A three-state model of the dipole moment μ_z of nitroethylene, bounded by hand

Nitroethylene, C₂H₃NO₂, is the planar all-trans zigzag CH₂–CH(NO₂), numbered 1 to 2 in that order, with N3(O4, O5) on C2. Its chain bonds lie in the yz plane at ±30° to +y, with the even atoms towards +z, and all its angles are 120°, with the zigzag continued by the NO₂ on C2. It has C1–C2 = 1.33, C2–N3 = 1.45, N3–O4 = 1.23 and C–H = 1.09 Å. Take the Coulomb Hamiltonian Ĥ of 6 π electrons (32 more are frozen) in 5 orbitals: π₁² π₂² π₃² of Hartree–Fock (RHF) in cc-pVDZ, and the 2 virtual π combinations closest to the STO-3G space. A is the dipole moment μ_z, Σqz over all charges q, about the centre of nuclear charge (in D).

Keep only the RHF determinant Φ and the normalized parts π₂² → π₄² of ĤΦ and π₂ → π₄ of AΦ. In that order, rounding defines a finite model. With rows separated by semicolons, the energy above Φ's, in 0.01 Eh, is
H = [0, 11, 0; 11, 67, 5; 0, 5, 39],
and A = 1.734 + 0.1B, with
B = [0, 0, 36; 0, −5, 36; 36, 36, −3].
Enclose ⟨B⟩ in the lowest eigenvector ψ of H, whose eigenvalue is E₀. Bounds are rounded outwards.

The bounds on s² and 2sΔ, and the second proof's energy U, are rounded up before they are used. Widths and the percentage come from the printed numbers.

Without its first row and column, H has Gershgorin discs that start at 67 − 5 = 62 and 39 − 5 = 34. By interlacing, its second eigenvalue is at least β = 34. The discs of B give −75 ≤ B ≤ 69. A trial vector with mean energy U and variance σ² is within an angle of ψ whose sine s obeys s² ≤ σ²/(σ² + (β − U)²). If B has mean b and variance Δ² in it, splitting ψ along and across it gives b − 2sΔ − s²(b + 75) ≤ ⟨B⟩ ≤ b + 2sΔ + s²(69 − b).

Φ itself has U = b = 0, σ² = 11² = 121 and Δ² = 36² = 1296. So s² ≤ 121/(121 + 34²) ≈ 0.0948, 2sΔ ≤ 22.2, and ⟨B⟩ lies in [−30, 29].

First-order perturbation theory gives (1, −11/67, 0/39), and 20 times that rounds to v = (20, −3, 0). Then v·v = 409, Hv = (−33, 19, −15) and Bv = (0, 15, 612), so U = −717/409 ≈ −1.75306, σ² = 1675/409 − U² ≈ 1.0221, b = −45/409 ≈ −0.110 and Δ² = 374769/409 − b² ≈ 916.3. So s² ≤ 1.0221/(1.0221 + 35.753²) ≈ 0.000799, 2sΔ ≤ 1.72, and ⟨B⟩ lies in [−1.9, 1.7].

Correcting each entry but the first by its residual over H_ii − U gives (20, −3 − 13.7/68.8, 15/40.8), and 5 times that rounds to v = (100, −16, 2). Then v·v = 10260, Hv = (−176, 38, −2) and Bv = (72, 152, 3018), so U = −18212/10260 ≈ −1.77504873, σ² = 32424/10260 − U² ≈ 0.0094359, b = 10804/10260 ≈ 1.053 and Δ² = 9136612/10260 − b² ≈ 889.4. So s² ≤ 0.0094359/(0.0094359 + 35.775²) ≈ 7.38×10⁻⁶, 2sΔ ≤ 0.163, and ⟨B⟩ lies in [0.88, 1.22].

Correcting each entry but the first by its residual over H_ii − U gives (100, −16 − 9.6/68.8, 2 − 1.6/40.8), and 5 times that rounds to v = (500, −81, 10). Then v·v = 256661, Hv = (−891, 123, −15) and Bv = (360, 765, 15054), so U = −455613/256661 ≈ −1.77515478, σ² = 809235/256661 − U² ≈ 0.0017588, b = 268575/256661 ≈ 1.046 and Δ² = 227337741/256661 − b² ≈ 884.7. So s² ≤ 0.0017588/(0.0017588 + 35.775²) ≈ 1.38×10⁻⁶, 2sΔ ≤ 0.0699, and ⟨B⟩ lies in [0.97, 1.12].

A second proof needs no gap. If H + λB − L is positive, its mean in ψ gives λ⟨B⟩ ≥ L − E₀ ≥ L − U, with U = −1.77515 from the last v. Each L is just under the lowest eigenvalue of H + λB, found numerically, at the best of 12 round λ of each sign. For λ = 0.001 and L = −1.77417 that matrix is [1.77417, 11, 0.036; 11, 68.76917, 5.036; 0.036, 5.036, 40.77117]. Eliminating from the last row up, exactly but shown rounded, leaves [1.774138, 10.995553; 10.995553, 68.14713], and finally 1.774138 − 10.995553²/68.14713 ≈ 3×10⁻⁶. All pivots are positive, so ⟨B⟩ ≥ (−1.77417 + 1.77515)/0.001 = 0.98.

For λ = −0.001 and L = −1.77625 that matrix is [1.77625, 11, −0.036; 11, 68.78125, 4.964; −0.036, 4.964, 40.77925]. Eliminating from the last row up, exactly but shown rounded, leaves [1.776218, 11.004382; 11.004382, 68.176989], and finally 1.776218 − 11.004382²/68.176989 ≈ 1×10⁻⁵. All pivots are positive, so ⟨B⟩ ≤ (−1.77625 + 1.77515)/(−0.001) = 1.1.

The second proof's interval is 1.2 times narrower than the first proof's best. Together they put ⟨B⟩ in [0.98, 1.1], and this model's ⟨A⟩ in [1.832, 1.844] D. Diagonalization (uncertified) gives E₀ = −1.77518, a second eigenvalue of 38.2 against β = 34, and ⟨B⟩ = 1.036, of whose size the width is 12%. With all ¹A′ states of these orbitals, ⟨A⟩ would be 1.64; the bounds cover neither the truncation nor the rounding.